The first gap of a non-separable two-dimensional optical lattice, without searching the zone

An atom in the infinite continuum has H = −(∂x² + 1.5∂y²) + V, of period 2π in each coordinate, with

V = −C₁ − C₂ − C₃ + 0.5 C₄
C₁ = cos x
C₂ = cos y
C₃ = cos 2x
C₄ = cos 3x cos y

All quantities are dimensionless, and Eₙ(k) is the nth Bloch level. Bound Δ = min E₂(k) − max E₁(k).

Bounds are rounded outwards (lower ones down, upper ones up). Percentages and bounds on Δ come from the printed numbers.

First compare with separable potentials. For factors in [−1, 1], a product falls short of 1 by at most the sum of their shortfalls, and is at most the mean of their squares. Both bounds are exact at the origin:

−1 + cos 3x + cos y ≤ C₄ ≤ 1/2 + (1/4) cos 6x + (1/4) cos 2y
V ≥ V₋ = −0.5 − cos x − cos 2x + 0.5 cos 3x − 0.5 cos y
V ≤ V₊ = 0.25 − cos x − cos 2x + 0.125 cos 6x − cos y + 0.125 cos 2y

Their bands are sums of one-dimensional bands, whose edges are periodic or antiperiodic levels. Leaving out the constants:

axis | V₋: band 1 starts above | V₋: band 2 starts above | V₊: band 1 ends below
x | −0.615 | 0.643 | −0.663
y | −0.080 | 0.602 | −0.178

So E₁ ≤ 0.25 − 0.663 − 0.178 = −0.591 and, exciting along y, E₂ ≥ −0.5 − 0.615 + 0.602 = −0.513. That proves Δ ≥ 0.078.

Next put walls at x, y = ±π. Every Bloch state is allowed by free (Neumann) walls, and every state within hard (Dirichlet) walls obeys any Bloch condition. So at all k, E₂ is at least the second free level N₂, and E₁ at most the first hard level D₁. The box's states separate by parity. Term by term V ≥ −(1×1 + 1×1 + 1×1 + 0.5×1) = −3.5, and subdividing the cell proves V ≥ v = −2.51.

The factor cosⁿ(x/2) vanishes on the walls, and has ⟨−∂x²⟩ = n²/(8n − 4) and ⟨cos hx⟩ = n!²/[(n − h)!(n + h)!]. The product with n = 4 and 2 has kinetic energy 4/7 + 1/2, and ⟨C₁⟩ = 4/5, ⟨C₂⟩ = 2/3, ⟨C₃⟩ = 2/5 and ⟨C₄⟩ = 8/105. So D₁ ≤ −0.757, which with the bound from V₋ gives Δ ≥ 0.244.

N₂ is the least of the second all-even free level and the other parities' lowest ones. To see how one is bounded, take the lowest that is odd only in y.

function | kinetic energy t | mean square
f₁ = sin(y/2) | 0.375 | 1/2
f₂ = cos x sin(y/2) | 1.375 | 1/4
f₃ = sin(3y/2) | 3.375 | 1/2
f₄ = cos 2x sin(y/2) | 4.375 | 1/4
f₅ = cos x sin(3y/2) | 4.375 | 1/4
f₆ = cos 2x sin(3y/2) | 7.375 | 1/4
f₇ = cos 3x sin(y/2) | 9.375 | 1/4
f₈ = cos 3x sin(3y/2) | 12.375 | 1/4
f₉ = cos 4x sin(y/2) | 16.375 | 1/4
f₁₀ = cos 4x sin(3y/2) | 19.375 | 1/4

C₁f₁ = f₂
C₂f₁ = −(1/2) f₁ + (1/2) f₃
C₃f₁ = f₄
C₄f₁ = −(1/2) f₇ + (1/2) f₈
Vf₁ = 0.5 f₁ − f₂ − 0.5 f₃ − f₄ − 0.25 f₇ + 0.25 f₈
C₁f₂ = (1/2) f₁ + (1/2) f₄
C₂f₂ = −(1/2) f₂ + (1/2) f₅
C₃f₂ = (1/2) f₂ + (1/2) f₇
C₄f₂ = −(1/4) f₄ + (1/4) f₆ − (1/4) f₉ + (1/4) f₁₀
Vf₂ = −0.5 f₁ − 0.625 f₄ − 0.5 f₅ + 0.125 f₆ − 0.5 f₇ − 0.125 f₉ + 0.125 f₁₀

Orthogonal to f₁ and f₂, H ≥ t + v ≥ 3.375 − 2.51 = 0.865. So E = −0.26 is a lower bound if the Schur complement of H − E on f₁ and f₂ is nonnegative. Each other function lowers that by at most the product of its couplings over t + v − E, which leaves 1/2 × [[a, b], [b, c]], with
a = 1.135 − 0.25/1.125 − 0.5/2.125 − 0.03125/7.125 − 0.03125/10.125 ≥ 0.67
c = 0.8175 − 0.3203125/2.125 − 0.0078125/5.125 − 0.125/7.125 − 0.0078125/14.125 − 0.0078125/17.125 ≥ 0.646
|b| = |−0.5 − 0.3125/2.125 − 0.0625/7.125| ≤ 0.656
As a > 0 and ac ≥ b², this level is at least −0.26. That is above the −0.513 from V₋.

In large bases of sines and cosines, Ritz's method and a Schur complement, with V ≥ −2.51 on the omitted functions, give:

walls | first function | its energy | lowest level | second level
free | 1 | 0 | [−0.932, −0.931] | [0.673, 0.674]
free | sin(y/2) | 0.875 | [0.07269, 0.07270] | –
free | sin(x/2) | 0.75 | [0.386, 0.387] | –
free | sin(x/2) sin(y/2) | 1.625 | [1.488, 1.489] | –
hard | cos(x/2) cos(y/2) | −0.375 | [−0.81627, −0.81626] | –

So N₂ ≥ 0.07269, from the sin(y/2) level, D₁ ≤ −0.81626, and Δ ≥ 0.88895. Conversely, E₂ ≤ 0.07270 at k = (0, 1/2) and E₁ ≥ −0.81627 at (1/2, 1/2), so Δ ≤ 0.88897. Reflected in the walls, a box's states are Bloch states, and here the walls lose nothing within the precision. Smaller bases, with at least one function for each level, fall short of that upper bound on Δ as follows.

kinetic energy up to | free functions | N₂ ≥ | D₁ ≤ | Δ ≥ | relative shortfall | time
1 | 5 | −1.39 | −0.37 | −1.02 | 215% | 9 ms
2.5 | 10 | −0.26 | −0.37 | 0.11 | 88% | 15 ms
5 | 17 | 0.058 | −0.770 | 0.828 | 6.9% | 9 ms
10 | 33 | 0.0721 | −0.8152 | 0.8873 | 0.19% | 9 ms
20 | 60 | 0.07267 | −0.81615 | 0.88882 | 0.017% | 11 ms
40 | 117 | 0.07269 | −0.81626 | 0.88895 | 0.0022% | 25 ms

Moving one pair of walls to 0 and 2π gives N₂ ≥ −0.918 and D₁ ≤ 0.472 for x; N₂ ≥ −0.832 and D₁ ≤ 0.085 for y. Each of these fails to separate the bands.